Be³⁺ in an anisotropic trap, m = 2, odd in z: a two-sided bound from Temple's inequality, and the terms that raise the lower bound

An electron moves at distance r from a charge 4 fixed at the origin, and at distance ρ from the z axis. A harmonic trap centred on the origin has frequency 0.25 along z and 1 across. E is the lowest level with angular momentum 2 about the z axis that is odd in z. In atomic units
  H = −∇²/2 + V, with V = −4/r + ρ²/2 + z²/32.
The task is to bound E from both sides, without a basis set. Proved bounds are rounded outwards at each step, starting from unrounded values. The window and the final percentages come from the printed energies, and a number after “at most” is rounded up.

The configurations are 0 ≤ ρ ≤ r, and V = −4/r + r²/32 + 15ρ²/32. The lowest state is unique and has no nodes beyond those that its symmetry forces, so it is χ times a function of r and ρ, where χ = (x + iy)²z. As ∇²χ = 0, ∇²(χf) = χΔf, where Δf = ∇²f + 2∇χ·∇f/χ. Then
  |∇r|² = 1, |∇ρ|² = 1, ∇r·∇ρ = ρ/r, Δr = 8/r, Δρ = 5/ρ.

Let E₁ be the next level among states of this form, or the start of their continuum if there is none. On these states (H − E)(H − E₁) ≥ 0, as no level lies between. For a trial state with mean ⟨H⟩ < E₁ and variance σ² = ⟨H²⟩ − ⟨H⟩², that gives
  ⟨H⟩ − σ²/(E₁ − ⟨H⟩) ≤ E ≤ ⟨H⟩ (Temple's inequality).
E₁ may be replaced by a proved lower bound that is still above ⟨H⟩, but not by a variational estimate, which is too high. So first bound E₁ from below.

Share the kinetic energy between K = −κ∇²/2 − 4/r and L = −η²∇²/2 + ρ²/2 + z²/32, with κ + η² = 1.
Take K first. This is hydrogen-like, with levels −8/(κn²), and among all states with this symmetry there is one with n = 4 below those with n = 5. So its two lowest levels are at least K₀ = −1/(2κ) and K₁ = −8/(25κ).
Now take L. This is an oscillator with frequencies η across the axis and 0.25η along it. So its two lowest levels are at least L₀ = 3.375η and L₁ = 3.875η.
By Weyl's inequality, E₁ is at least K₁ + L₀ and at least K₀ + L₁. Scan η from 0 to 0.95 in steps of 0.05. Some of the results, including the best, are:
  η | K₁ + L₀ | K₀ + L₁
  0 | −0.320 | −0.500
  0.3 | 0.660 | 0.613
  0.6 | 1.525 | 1.543
  0.9 | 1.353 | 0.855
  0.8 | 1.811 | 1.711
The best is η = 0.8, which proves E₁ ≥ 1.811.

Another way is to use 1/r ≤ 1/|z|, and leave out the trap along z. The motions along and across the axis then separate. Along it, an odd state vanishes at z = 0, so it obeys the radial equation of a hydrogen-like s state, whose two lowest levels are −8 and −2. Across it, there is an oscillator of frequency 1, whose two lowest levels with this angular momentum are 3 and 5. Exciting one or the other gives at least 1.000 or −3.000, which proves E₁ ≥ −3.000.

The better of these is E₁ ≥ 1.811. Now take ψ = χP exp(−S). For any function g,
  H(χg exp(−S)) = χ(Wg + ∇S·∇g − Δg/2) exp(−S), with W = V + ΔS/2 − |∇S|²/2.
The variance is the mean square of Hψ/ψ − ⟨H⟩, the deviation of the local energy. Each round shows how much of it lies in a few regions, but chooses its term by scanning a fixed list of 16 terms for P and 3 for S, with S limited to three terms in all. A constant in a denominator is tried at two values, and the better is used. Terms are ranked by the lower bound that they give. The best term, one of the next four, the one with the lowest ⟨H⟩ and a few drawn at random are shortlisted and optimized more thoroughly, and the best of them is kept. A large variational calculation, which is no part of the proof, is done first to set the regions and the constants, to measure gains and to judge when to stop.
The tables below are only computed. Those of the shortlists use unrounded values, and leave out near-ties with the best. For each state that is kept, P is optimized again after S is rounded, and ⟨H⟩ and σ² are enclosed by quadrature with rigorous error bounds.

Start with S = 2.29r and P = 1. The local energy is
  W = 5.16/r − 2.62205 + 0.03125r² + 0.46875ρ²,
so its mean and variance follow from those of its terms, which are shown rounded:
  term | mean | covariances with the terms so far
  1/r | 0.5725000 | 0.04682
  r² | 4.290536 | −0.4913, 8.591
  ρ² | 2.860357 | −0.3275, 5.727, 4.909
Then ⟨H⟩ ≈ 1.806922 and σ² ≤ 0.759. Temple's correction is at most 0.759/0.00407 ≤ 187, which proves −186 ≤ E ≤ 1.80693.

Round 1. Of four regions, which may overlap, those with the most variance are:
  region | probability | share of σ² | mean deviation there
  r < 1.2 | 11% | 37% | 1.3
  ρ < 1 | 16% | 41% | 0.5
  ρ > 2 | 22% | 35% | 0.6
With S = αr, some shortlisted terms for P have these values of ∇S·∇g − Δg/2:
  g = r²ρ²: −6r² − 13ρ² + 4αrρ²
  g = ρ⁶/r⁵: −30ρ⁴/r⁵ + 35ρ⁶/r⁷ + αρ⁶/r⁶
  g = rρ⁴: −16rρ² − 8ρ⁴/r + 5αρ⁴
  g = 1/(5 + r): 4/(r(5 + r)²) − α/(5 + r)² − 1/(5 + r)³
With all the parameters optimized again for each shortlisted term:
  term | its coefficient | ⟨H⟩ | σ² | lower bound
  r²ρ² in P | −0.0027 | 1.7451 | 0.572 | −6.93
  ρ² in S | 0.31 | 1.6004 | 0.0481 | 1.372
  ρ⁶/r⁵ in P | −0.24 | 1.7228 | 0.618 | −5.29
  r² in S | 0.37 | 1.6998 | 0.179 | 0.09
  rρ⁴ in P | −0.00063 | 1.7631 | 0.647 | −11.7
  1/(5 + r) in P | −5.2 | 1.7278 | 0.354 | −2.52
Keep ρ² in S. Rounded, S = 1.33r + 0.31ρ² and P = 1.
Then ⟨H⟩ ≈ 1.5999 and σ² ≤ 0.0483. Temple's correction is at most 0.0483/0.211 ≤ 0.229, which proves 1.370 ≤ E ≤ 1.600.

Round 2. Of four regions, which may overlap, those with the most variance are:
  region | probability | share of σ² | mean deviation there
  r > 3 | 13% | 42% | 0.31
  ρ < 1 | 15% | 26% | 0.21
  ρ > 2 | 15% | 35% | 0.09
With S = αr + βρ², some shortlisted terms for P have these values of ∇S·∇g − Δg/2:
  g = 1/(10 + r²): 9/(10 + r²)² − 2αr/(10 + r²)² − 4βρ²/(10 + r²)² − 4r²/(10 + r²)³
  g = r: −4/r + α + 2βρ²/r
With all the parameters optimized again for each shortlisted term:
  term | its coefficient | ⟨H⟩ | σ² | lower bound
  1/(10 + r²) in P | −9.0 | 1.57716 | 0.00521 | 1.5549
  r² in S | 0.15 | 1.57690 | 0.00262 | 1.5657
  r in P | 2.5 | 1.58030 | 0.0134 | 1.5224
Keep r² in S. Rounded, S = 0.88r + 0.26ρ² + 0.145r² and P = 1.
Then ⟨H⟩ ≈ 1.57684 and σ² ≤ 0.00263. Temple's correction is at most 0.00263/0.234 ≤ 0.0113, which proves 1.5655 ≤ E ≤ 1.5769.

Round 3. Of four regions, which may overlap, those with the most variance are:
  region | probability | share of σ² | mean deviation there
  r > 3 | 7% | 34% | −0.01
  ρ < 1 | 14% | 33% | 0.041
  ρ > 2 | 15% | 20% | 0.021
With S = αr + βρ² + γr², some shortlisted terms for P have these values of ∇S·∇g − Δg/2:
  g = ρ²/r: −6/r + 5ρ²/r³ + αρ²/r² + 4βρ²/r − 2βρ⁴/r³ + 2γρ²/r
  g = 1/(10 + r²): 9/(10 + r²)² − 2αr/(10 + r²)² − 4βρ²/(10 + r²)² − 4γr²/(10 + r²)² − 4r²/(10 + r²)³
With all the parameters optimized again for each shortlisted term:
  term | its coefficient | ⟨H⟩ | σ² | lower bound
  ρ²/(1 + r) in P | 0.20 | 1.576138 | 4.85×10⁻⁴ | 1.57407
  ρ²/r in P | 0.094 | 1.576170 | 6.90×10⁻⁴ | 1.57323
  1/(10 + r²) in P | −3.4 | 1.576953 | 0.00250 | 1.56628
Keep ρ²/(1 + r) in P. Rounded, S = 0.97r + 0.31ρ² + 0.117r² and P = 1 + 0.2ρ²/(1 + r).
Then ⟨H⟩ ≈ 1.576143 and σ² ≤ 4.99×10⁻⁴. Temple's correction is at most 4.99×10⁻⁴/0.234 ≤ 0.00214, which proves 1.57400 ≤ E ≤ 1.57615.

Round 4. Of four regions, which may overlap, those with the most variance are:
  region | probability | share of σ² | mean deviation there
  r > 3 | 7% | 34% | −0.003
  ρ < 1 | 14% | 19% | −0.003
  ρ > 2 | 14% | 34% | −0.008
With S = αr + βρ² + γr², some shortlisted terms for P have these values of ∇S·∇g − Δg/2:
  g = r³: −15r + 3αr² + 6βrρ² + 6γr³
  g = ρ²: −6 + 2αρ²/r + 4βρ² + 4γρ²
  g = rρ⁴: −16rρ² − 8ρ⁴/r + 5αρ⁴ + 8βrρ⁴ + 2βρ⁶/r + 10γrρ⁴
With all the parameters optimized again for each shortlisted term:
  term | its coefficient | ⟨H⟩ | σ² | lower bound
  ρ⁴/(1 + r)² in P | 0.076 | 1.576008 | 1.14×10⁻⁴ | 1.57552
  r³ in P | 0.019 | 1.576092 | 3.40×10⁻⁴ | 1.57465
  ρ² in P | −0.075 | 1.576029 | 1.63×10⁻⁴ | 1.57534
  rρ⁴ in P | −0.00027 | 1.576123 | 3.96×10⁻⁴ | 1.57444
Keep ρ⁴/(1 + r)² in P. Rounded, S = 0.993r + 0.346ρ² + 0.106r² and P = 1 + 0.25ρ²/(1 + r) + 0.076ρ⁴/(1 + r)².
Then ⟨H⟩ ≈ 1.5760081 and σ² ≤ 1.14×10⁻⁴. Temple's correction is at most 1.14×10⁻⁴/0.234 ≤ 4.88×10⁻⁴, which proves 1.575520 ≤ E ≤ 1.576009.

Round 5. Of four regions, which may overlap, those with the most variance are:
  region | probability | share of σ² | mean deviation there
  r > 3 | 7% | 36% | 0.004
  ρ < 1 | 14% | 34% | 0.002
  ρ > 2 | 14% | 37% | 0.001
With S = αr + βρ² + γr², some shortlisted terms for P have these values of ∇S·∇g − Δg/2:
  g = r: −4/r + α + 2βρ²/r + 2γr
  g = r²ρ²: −6r² − 13ρ² + 4αrρ² + 4βr²ρ² + 4βρ⁴ + 8γr²ρ²
  g = ρ⁴/r: −16ρ²/r + 7ρ⁴/r³ + 3αρ⁴/r² + 8βρ⁴/r − 2βρ⁶/r³ + 6γρ⁴/r
With all the parameters optimized again for each shortlisted term:
  term | its coefficient | ⟨H⟩ | σ² | lower bound
  r in P | no gain (meaning under about 1% of what is left to gain)
  r²ρ² in P | −0.0015 | 1.5759963 | 3.66×10⁻⁵ | 1.575841
  ρ²/(r(5 + r)) in P | −0.18 | 1.5760066 | 8.82×10⁻⁵ | 1.575631
  ρ⁴/r in P | −0.018 | 1.5760021 | 6.76×10⁻⁵ | 1.575714
Keep r²ρ² in P. Rounded, S = 1.012r + 0.323ρ² + 0.101r² and P = 1 + 0.215ρ²/(1 + r) + 0.046ρ⁴/(1 + r)² − 0.0015r²ρ².
Then ⟨H⟩ ≈ 1.5759965 and σ² ≤ 3.67×10⁻⁵. Temple's correction is at most 3.67×10⁻⁵/0.235 ≤ 1.57×10⁻⁴, which proves 1.575839 ≤ E ≤ 1.575997.
Only five rounds were planned, so stop here.

The window is 1.6×10⁻⁴ wide. The large variational calculation gives E ≈ 1.575986 and E₁ ≤ 2.564 (computed). So 93% of the window lies below E, and a better bound on E₁ could cut Temple's correction by at most 77%.